A donor in a parabolic dot

The confinement has ω_x = 1, ω_y = 1 and ω_z = 0.25. In effective atomic units and without spin, H = ½p² + ½x² + ½y² + 0.03125z² − 1/r. Enclose E, the lowest level with L_z = m = 0 and even parity under z → −z, in the 3D continuum.

Bounds, including intermediate ones, are rounded outwards (lower ones down, upper ones up). Gaps and percentages come from the printed numbers.

Expanded, H = H₀ − 1/r with H₀ = ½p² + ½ρ² + 0.03125z², where ρ² = x² + y². Its transverse frequency is 1. Its spectrum in the sector starts at E₀ = 1 + 0.5·0.25 = 1.125.

Dropping the harmonic terms leaves the Coulomb level n = 1, so E ≥ −1/2. Giving 0.345p² to the attraction puts its level n = 1 at −0.5/0.69. Then H₀ − 0.345p² starts at 1.125·√0.31 ≥ 0.626. Together, E ≥ −0.099. From above, the trial function e^(−λr) with nℓ = 1s has ⟨H⟩ = 0.5λ² − λ + (33/32)/λ², and λ = 1.6 gives E ≤ 0.083.

To prove E ≥ ε, show that H − ε has no negative eigenvalue. For a share t of the kinetic energy, write H − ε = [t(p² + λ²)/2 − 1/r] + W. The bracket is diagonal in the Sturmians, which are Coulomb functions with the common exponent λ and ⟨1/r⟩ = 1. Its entries are tλn − 1, with n = radial nodes + ℓ + 1, so only the first few are negative. If W ≥ 0, then W ≥ WP(PWP)⁻¹PW for any projector P (Aronszajn), and with P on a few Sturmians that leaves a finite matrix. For one function φ, with w = ⟨s, Wφ⟩ on each Sturmian s, the determinant changes sign, so that one negative eigenvalue is lifted, if ⟨φ, Wφ⟩ + Σw²/(tλn − 1) < 0. Sturmians left out of a table have w = 0.

Take t = 0.5, λ = 1.8 and ε = −0.02. Then H₀ − 0.25p² starts at 1.125·√0.5 ≥ 0.79549. That is at least ε + tλ²/2 = 0.79, so W ≥ 0. For the single Sturmian φ with nℓ = 1s,
  Wφ = [0.9/r − 1.6 + ½ρ² + 0.03125z²]φ.
The table has each operator's element between s and φ at λ = 1. By scaling, w is their sum with the weights −1.6/1.8 ≈ −0.88889, 0.5/1.8³ ≈ 0.085734 and 0.03125/1.8³ ≈ 0.0053584, plus 0.9 for s = φ.
s (nℓ) | overlap | ρ² | z² | w | tλn − 1 | w²/(tλn − 1)
1s | 1 | 2 | 1 | 0.1879 | −0.1 | −0.3531
2s | −√2/2 | −3√2 | −3√2/2 | 0.2534 | 0.8 | 0.08026
3s | 0 | 2√3 | √3 | 0.3063 | 1.7 | 0.05519
3d | 0 | −√6 | √6 | −0.1969 | 1.7 | 0.02281
4s | 0 | −1 | −1/2 | −0.08841 | 2.6 | 0.003006
4d | 0 | 1 | −1 | 0.08038 | 2.6 | 0.002485
The last column and ⟨φ, Wφ⟩ = 0.1879 add up to −0.0014 < 0. That lifts the bracket's only negative entry, so E ≥ −0.02.

Now P takes all Sturmians with n ≤ N. The upper bound is Rayleigh–Ritz's in the same shells, with its own λ, and both are checked in interval arithmetic.
N | functions | λ | t | lower | upper | gap/binding | seconds, given λ
1 | 1 | 1.8 | 0.5 | −0.020 | 0.083 | 0.091 | 0.008
2 | 2 | 2.5 | 0.304 | −0.0126 | 0.031 | 0.039 | 0.009
3 | 4 | 1.9 | 0.461 | −0.0067 | 0.0011 | 0.0069 | 0.009
5 | 9 | 1.9 | 0.4606 | −0.00518 | −0.00408 | 9.7e-4 | 0.01
7 | 16 | 3 | 0.2215 | −0.004633 | −0.004559 | 6.6e-5 | 0.02
10 | 30 | 3 | 0.2215 | −0.0045999 | −0.00459785 | 1.8e-6 | 0.02
14 | 56 | 4 | 0.1316 | −0.004598474 | −0.004598442 | 2.8e-8 | 0.03
The binding energy obeys 1.129598442 ≤ E₀ − E ≤ 1.129598474, and relative gaps use its lower end. The earlier lower bounds fall short of the best upper one by 44% (free atom), 8.4% (shared kinetic energy) and 1.4% (one-function projection).

Perturbation theory from −1/2 adds 33/32 at first order, and −3.811 (ℓ = 0) and −375/512 (ℓ = 2) at second order. Its total, −4.01, is below the best lower bound by 355% of the binding energy.

Keeping only the lowest angular momenta, at N = 7 and the same λ, with t searched afresh:
max ℓ | its weight in ψ at N = 14 (uncertified) | lower | upper
0 | 0.9852 | −0.0089 | 0.021
2 | 0.0143 | −0.00474 | −0.0033
4 | 4.2e-4 | −0.004636 | −0.004514

The best Ritz function's moments (uncertified), with the first trial's in brackets, are ⟨1/r⟩ ≈ 1.42 (1.60), ⟨ρ²⟩ ≈ 0.673 (0.781) and ⟨z²⟩ ≈ 0.537 (0.391).

Other levels, bounded the same way:
sector | level | lower | upper | level − E ≥ | ≤
m = 0, odd in z | 1 | 0.8464 | 0.8465 | 0.8509 | 0.8511
m = 1, even in z | 1 | 1.4353 | 1.4354 | 1.4398 | 1.4400
m = 1, odd in z | 1 | 1.9306 | 1.9307 | 1.9351 | 1.9353

Varying a factor on the confining frequencies:
factor | E₀ | binding at least | at most
0.3 | 0.3375 | 0.7626 | 0.7627
0.7 | 0.7875 | 0.9937 | 0.9938
1 | 1.125 | 1.1295 | 1.1296
1.4 | 1.575 | 1.2838 | 1.2839